Free energy of the spin-½ XYZ model on the honeycomb lattice at T = 8

The infinite honeycomb lattice has sites A and B in each cell (x,y). The bonds are A–B, A–B(−1,0), A–B(0,−1) and their translates, where a bare letter means cell 0. Each site has Pauli matrices X, Y, Z, and H is the sum of XᵢXⱼ + 2 YᵢYⱼ + 3 ZᵢZⱼ over bonds. Bound f = −T ln tr e^(−H/T) per site.

Bounds are rounded outwards (lower ones down, upper ones up). Gaps and their scale Δ come from the printed numbers, and Δ is rounded up.

Cover the lattice with copies of a tile of N sites. The product of their Gibbs states gives Nf ≤ −T ln tr e^(−H_tile/T) + ⟨cut bonds⟩ (Gibbs–Bogoliubov). For a lower bound, put bonds related by H's symmetries in one class, and divide each coupling in the tile by the share of its class that the tiles keep. H is then the mean of that tiling's symmetric images, and as f is concave in H, Nf is at least the scaled tile's free energy.

The tile 1 = A, 2 = B has these levels.
even number of ↓: on ↑↑, ↓↓, [3, −1; −1, 3] gives 2, 4
odd number of ↓: on ↑↓, ↓↑, [−3, 3; 3, −3] gives −6, 0
The trace is e^(3/4) + 1 + e^(−1/4) + e^(−1/2) ≈ 4.5023, and the cut bonds average zero, so f ≤ −6.0183. Scaling 1–2 by 3 makes the trace e^(9/4) + 1 + e^(−3/4) + e^(−3/2) ≈ 11.1832, so f ≥ −9.6577.

The tile 1 = B(0,−1), 2 = A, 3 = B, 4 = A(0,1), repeated by (1,0) and (0,2), has these levels.
even number of ↓: the characteristic polynomial has the factor E³ − 140E + 432, and the levels are −13.148, −3 − 3√5, 3 − √37, 0, 3.356, −3 + 3√5, 3 + √37, 9.792
odd number of ↓: −2 − 4√2, −1 − √29, 2 − 2√5, 1 − √5, 1 + √5, −2 + 4√2, −1 + √29, 2 + 2√5
With them unrounded, the trace is e^(1.64) + e^(1.21) + e^(0.96) + e^(0.80) + e^(0.39) + … ≈ 22.589, so f ≤ −6.2349. Scaling 1–2, 2–3, 3–4 by 2 makes the trace e^(3.29) + e^(2.43) + e^(1.91) + e^(1.60) + e^(0.77) + … ≈ 58.576, so f ≥ −8.1407.

These are the bounds from the most compact tiles found, with times that leave out that search.
N | bonds kept | f ≥ | f ≤ | time
2 | 1 of 3 | −9.6577 | −6.0183 | <0.01 s
4 | 3 of 6 | −8.1407 | −6.2349 | <0.01 s
6 | 6 of 9 | −7.5412 | −6.4555 | 0.01 s
10 | 11 of 15 | −7.3476 | −6.5367 | 0.5 s

Now order the sites by y, then x, then letter. Give each a shield, a few earlier sites, and let h be its bonds to earlier sites. By strong subadditivity, f is at least the mean over sites of ⟨h⟩ − T[S(site and shield) − S(shield)]. Each term alone is at least −T ln λmax(R), where R is e^(−h/T) traced over the site.
A has the earlier neighbours B(−1,0), B(0,−1), and R has eigenvalues 2.000, 2.402, 2.739, 2.942. Its shield then grows by B(1,−1), B(2,−1), B(3,−1).
B has the earlier neighbour A, and R = 2.251. Its shield then grows by B(1,−1), B(−1,0), B(2,−1), B(3,−1).
So −4 ln(2.942 × 2.251) gives f ≥ −7.57. The Markov entropy decomposition instead minimizes that mean over density matrices that agree wherever their images under H's symmetries overlap, with shields grown to k sites. Its gap to the best tiling's f ≤ −6.5367 is given relative to Δ = 1.39, the most that the best lower bound lets f lie below −T ln 2.
k | unknown averages | f ≥ | gap/Δ | time
1 | 6 | −7.2575 | 52% | 0.09 s
2 | 9 | −7.0265 | 35% | 0.05 s
3 | 33 | −6.9447 | 29% | 0.1 s
4 | 189 | −6.9309 | 28% | 0.3 s
5 | 873 | −6.9306 | 28% | 4 s

These are some uncertified averages in the density matrices that attain those bounds, with a dash where none of them holds the sites.
average | k = 1 | k = 2 | k = 5
⟨XX⟩ on A, B | −0.204 | −0.187 | −0.190
⟨YY⟩ on A, B | −0.298 | −0.260 | −0.265
⟨ZZ⟩ on A, B | −0.481 | −0.442 | −0.376
⟨ZZ⟩ on B(−1,0), B(0,−1) | 0.672 | 0.345 | 0.140
⟨ZZ⟩ on A, B(1,−1) | – | −0.693 | −0.088

For comparison, the high-temperature series −T ln 2 − (21/2)T⁻¹ − 9T⁻² + (245/4)T⁻³ is no bound. It is set beside the bounds on f here.
T | k = 4 ≥ | tiles ≤ | series
32 | −22.517 | −22.426 | −22.516
16 | −11.774 | −11.588 | −11.767
8 | −6.931 | −6.536 | −6.879
4 | −5.427 | −4.588 | −5.003
2 | −5.433 | −4.124 | −1.230